The spin of four strongly repelling electrons on a seven-site cluster with 13 bonds

The seven sites have one orbital each, and the 13 bonds are 1–2–3–4–5–6, 1–6, 1–7, 2–5, 2–6, 3–6, 3–7, 4–7 and 5–7. The Hamiltonian is H = −t Σ hᵢⱼ + U Σ nᵢ↑nᵢ↓, where hᵢⱼ = Σσ (c†ᵢσ cⱼσ + h.c.) hops along a bond. Here t = −1, so energies are in units of |t|.

This finite Hubbard model holds four electrons, and E(S) is its lowest energy with total spin S. Which spin does the ground state have at large U, and from which U on can that be proved?

Each U that suffices for the proof is rounded up, as are bounds marked ≤. Ratios come from the printed numbers.

The one-electron levels are −2.78908, −1.28597, −1, 0, 0.12452, 1.19116 and 3.75938. The fully polarized state fills the lowest four, for an energy of −5.0751 at any U. Let T be the hopping, P project on states with no doubly occupied site, and Q = 1 − P. At U = ∞ only PTP is left.

S | multiplets in P | in Q | lowest of T | lowest of PTP
0 | 70 | 126 | −8.1501 | −5.8378
1 | 105 | 105 | −7.8641 | −5.7311
2 | 35 | 0 | −5.0751 | −5.0751

The singlet wins at U = ∞, and since that state feels no repulsion, its energy E* ≈ −5.8378 is an upper bound at every U. For another spin, let γ be the height of PTP above E*, and κ the depth of T below E*, so that Q(H − E*)Q ≥ U − κ. With B = QTP, the Schur complement shows that this spin lies above E* once U > κ + ‖B(PTP − E*)⁻¹B†‖, and more crudely once U > κ + ‖B‖²/γ. For S = 1 the crude value is about 2.0263 + 19.20/0.1067. Keeping all of QHQ gives the exact U at which the spin passes E*. Each value is rounded up and verified (0.03 s in all), and covers every larger U. S = 2 has no states in Q, and stays above E*.

S | κ | γ | ‖B‖² | U that suffices: crude | with the resolvent | with all of QHQ
1 | 2.0263 | 0.1067 | 19.20 | 182 | 75 | 70.1

So the ground state is a singlet for every U ≥ 70.1. The crude test asks for 2.6 times that, and the resolvent for 1.07 times. The singlet's own energy is lower at finite U, and an upper bound found at one U holds for all smaller U. Using it in place of E* extends the proof a step at a time.

from U | E(0) ≤ | first other spin to reach it | proved down to U
70.1 | −5.9496 | 1 | 33.3
33.3 | −6.0634 | 1 | 21.1
21.1 | −6.1775 | 1 | 15.1
15.1 | −6.2891 | 1 | 11.6
11.6 | −6.3949 | 1 | 9.29
9.29 | −6.4958 | 1 | 7.68
7.68 | −6.5896 | 1 | 6.5
6.5 | −6.6762 | 1 | 5.61

Together these prove S = 0 for all U ≥ 5.61, where we stop. Uncertified values of E(S) − E*, for the spins that depend on U, are:

U | S = 0 | S = 1
2 | −1.445 | −1.418
5 | −0.980 | −0.906
10 | −0.623 | −0.520
20 | −0.356 | −0.242
50 | −0.154 | −0.041
100 | −0.079 | 0.031
200 | −0.040 | 0.069

Other electron numbers N < 7 go the same way.

N | E* | other S | κ | γ | ‖B‖² | U with the resolvent | with all of QHQ
2 | −4.6668 (S = 0) | 1 | −0.5918 | 0.5918 | 0.00 | 0 | 0
3 | −5.4535 (S = 1/2) | 3/2 | −0.3785 | 0.3785 | 0.00 | 0 | 0
5 | −5.2904 (S = 1/2) | 3/2 | 2.5737 | 0.1212 | 18.44 | 52.4 | 47.9
5 | the same | 5/2 | −0.3399 | 0.3399 | 0.00 | 0 | 0
6 | −3.7594 (S = 3) | 0 | 6.3907 | 0.6752 | 26.97 | 26.9 | 19.6
6 | the same | 1 | 5.3907 | 0.4305 | 24.27 | 31.9 | 26
6 | the same | 2 | 3.9802 | 0.1862 | 16.24 | 31.7 | 27.2